Three strictly correlated electrons in a nanocrystal of 12 cubes

In continuous space, the density ρ is constant on unit cubes, listed with their lowest corners: A (1,1,0) 0.45, B (0,1,1) 0.15, C (1,1,1) 0.3, D (2,1,1) 0.1, E (0,2,1) 0.25, F (1,2,1) 0.2, G (2,2,1) 0.2, H (1,3,1) 0.35, J (1,0,2) 0.25, K (1,1,2) 0.3, L (1,2,2) 0.1, M (2,2,2) 0.35. Pairs at distance d repel with w = 1/d. V is the least mean repulsion of any plan, a joint distribution of the 3 positions with density ρ.

Bounds on V are rounded outwards (lower ones down, upper ones up). Gaps come from the printed numbers.

With ∫rρ = (4.75, 6.05, 5.05) and ∫r²ρ = 33.30, the mean d² of a pair is at most (33.30 − 84.67/3) ≈ 5.08, which would need a fixed centre of mass. As w is falling and convex in d², V ≥ 1.331.

A plan on cell centres becomes a continuous one, with the same distances, when all particles slide together across their cells. This one gives V ≤ 1.581:
probability | cells | d² | repulsion, rounded
0.15 | AFJ | 2, 5, 5 | 0.707 + 0.447 + 0.447 = 1.601
0.1 | AGK | 3, 4, 3 | 0.577 + 0.500 + 0.577 = 1.654
0.2 | AHK | 5, 4, 5 | 0.447 + 0.500 + 0.447 = 1.394
0.1 | BDL | 4, 3, 3 | 0.500 + 0.577 + 0.577 = 1.654
0.05 | BFM | 2, 6, 2 | 0.707 + 0.408 + 0.707 = 1.822
0.15 | CEM | 2, 3, 5 | 0.707 + 0.577 + 0.447 = 1.731
0.15 | CHM | 4, 3, 3 | 0.500 + 0.577 + 0.577 = 1.654
0.1 | EGJ | 4, 6, 6 | 0.500 + 0.408 + 0.408 = 1.316

For a lower bound, take any plan and round each coordinate up or down at random, independently and without bias, to a mesh of spacing h. That adds a variance of h²/6 on average, so if w″ ≤ κ the repulsion rises by at most κh²/6 for each pair and axis, or 3κh²/2 in all. Lowering 1/d to (3c² − d²)/(2c³) for d < c makes κ = 2/c³. Whatever the plan, each cell's weight goes equally to its corners, giving node occupations m. So for any potential u on the nodes, the rounded plan costs at least the mesh bound, Σmu + min(repulsion − Σu), minimized over all their configurations. For h = 1 and c = 2.4, with an optimal u rounded:
y = 1, z = 0, x = 1, 2: m = 0.05625, 0.05625; u = 0.108, 0.109
y = 2, z = 0, x = 1, 2: m = 0.05625, 0.05625; u = 0.166, 0.167
y = 1, z = 1, x = 0, 1, 2, 3: m = 0.01875, 0.1125, 0.10625, 0.0125; u = 0.108, 0.273, 0.292, 0.142
y = 2, z = 1, x = 0, 1, 2, 3: m = 0.05, 0.16875, 0.15625, 0.0375; u = 0.182, 0.367, 0.399, 0.216
y = 3, z = 1, x = 0, 1, 2, 3: m = 0.03125, 0.1, 0.09375, 0.025; u = 0.11, 0.276, 0.294, 0.144
y = 4, z = 1, x = 1, 2: m = 0.04375, 0.04375; u = 0.073, 0.074
y = 0, z = 2, x = 1, 2: m = 0.03125, 0.03125; u = 0.092, 0.107
y = 1, z = 2, x = 0, 1, 2, 3: m = 0.01875, 0.125, 0.11875, 0.0125; u = 0.131, 0.311, 0.328, 0.178
y = 2, z = 2, x = 0, 1, 2, 3: m = 0.05, 0.1625, 0.19375, 0.08125; u = 0.207, 0.422, 0.439, 0.256
y = 3, z = 2, x = 0, 1, 2, 3: m = 0.03125, 0.1125, 0.15, 0.06875; u = 0.134, 0.313, 0.33, 0.18
y = 4, z = 2, x = 1, 2: m = 0.04375, 0.04375; u = 0.094, 0.109
y = 0, z = 3, x = 1, 2: m = 0.03125, 0.03125; u = 0, 0.006
y = 1, z = 3, x = 1, 2: m = 0.06875, 0.06875; u = 0.183, 0.199
y = 2, z = 3, x = 1, 2, 3: m = 0.05, 0.09375, 0.04375; u = 0.255, 0.275, 0.144
y = 3, z = 3, x = 1, 2, 3: m = 0.0125, 0.05625, 0.04375; u = 0.185, 0.201, 0.087
Rounded down, Σmu is 0.7789 and the minimum is 0.4531, with particles at (2, 4, 1), (2, 1, 2) and (1, 2, 2).

Finer meshes, with upper bounds from sliding plans across cells of side h (the best of which stands for V in gap/V), give
h | nodes | c | mesh bound | 3κh²/2, rounded up | V ≥ | V ≤ | gap/V | time
1 | 44 | 2.4 | 1.232 | 0.218 | 1.014 | 1.581 | 40% | 0.03 s
1/2 | 201 | 2.1 | 1.345 | 0.081 | 1.264 | 1.452 | 13% | 0.6 s
1/3 | 544 | 2 | 1.373 | 0.042 | 1.331 | 1.431 | 7.0% | 11 s
None of these lower bounds beats the first one, from the moments.

Averages over the finest plan (uncertified):
one electron in | the others' centre | nearest neighbour
A, around (1.5, 1.5, 0.5) | (1.6, 2.2, 2.1) | 1.9
B, around (0.5, 1.5, 1.5) | (2.0, 2.4, 1.8) | 1.9
C, around (1.5, 1.5, 1.5) | (1.7, 2.5, 1.9) | 1.8
D, around (2.5, 1.5, 1.5) | (1.1, 2.5, 1.7) | 1.9
E, around (0.5, 2.5, 1.5) | (2.0, 1.7, 1.8) | 1.9
F, around (1.5, 2.5, 1.5) | (1.7, 1.5, 1.9) | 1.8
G, around (2.5, 2.5, 1.5) | (1.1, 1.7, 1.8) | 1.9
H, around (1.5, 3.5, 1.5) | (1.6, 1.5, 1.7) | 2.0
J, around (1.5, 0.5, 2.5) | (1.6, 2.4, 1.5) | 2.1
K, around (1.5, 1.5, 2.5) | (1.6, 2.3, 1.1) | 1.9
L, around (1.5, 2.5, 2.5) | (1.6, 1.7, 1.3) | 1.9
M, around (2.5, 2.5, 2.5) | (1.2, 1.8, 1.4) | 1.9